Onsager's bound for 13 line charges in a round harmonic trap

13 classical line charges (or point vortices) move in a plane, each of charge q = 1. A pair at distance r has the energy −qq′ ln r, and the trap gives each particle ρ²/2, where ρ is its distance from the centre. Enclose the lowest energy E₀.

Bounds are rounded outwards (lower ones down, upper ones up). Gaps come from the printed bounds.

Onsager's idea is to smear each charge over a disc of radius a. By Newton's theorem that can only lower the repulsions, and it adds the self-energy q²(1/8 − ½ ln a). The result is a charged fluid, whose energy is convex in its density, so it can't lie below the fluid's equilibrium.

The fluid. A layer that encloses the charge y balances at ρ² = y, and adds (y/2)(1 − ln y) per unit charge, whose integral is y²(3/8 − ¼ ln y). Here y runs from 0 to 13, so ρ runs from 0 to 3.6056 and the energy is −44.9941.

Smearing also raises a particle's trap energy by (1/4)qa². The two costs are least at a² = q, when the disc has the fluid's density, and then total q²(3/8 − ½ ln a). So a = 1, and with the unrounded a each particle costs 0.375. Subtracting 4.8750 gives E₀ ≥ −49.870.

The best of 300 numerical descents gives −49.870 ≤ E₀ ≤ −49.748. Its particles lie at these ρ:
fluid | crystal | 2a | median distance to the nearest particle
0.00–3.61 | 4 at 1.22–1.25, 9 at 2.75–2.89 | 2.00 | 1.70

Overlapping discs account for 9.5% of the gap (uncertified, from unrounded values): 19 pairs within 2.00, the closest at 1.67. The rest is the smeared crystal's energy above the fluid's. Relative to Σq² = 13, the gap is 0.94%. Other shapes, each at its best size, do no better:
smearing | lower bound | gap
hollow rings | −50.497 | 5.8%
Gaussian clouds | −50.121 | 2.9%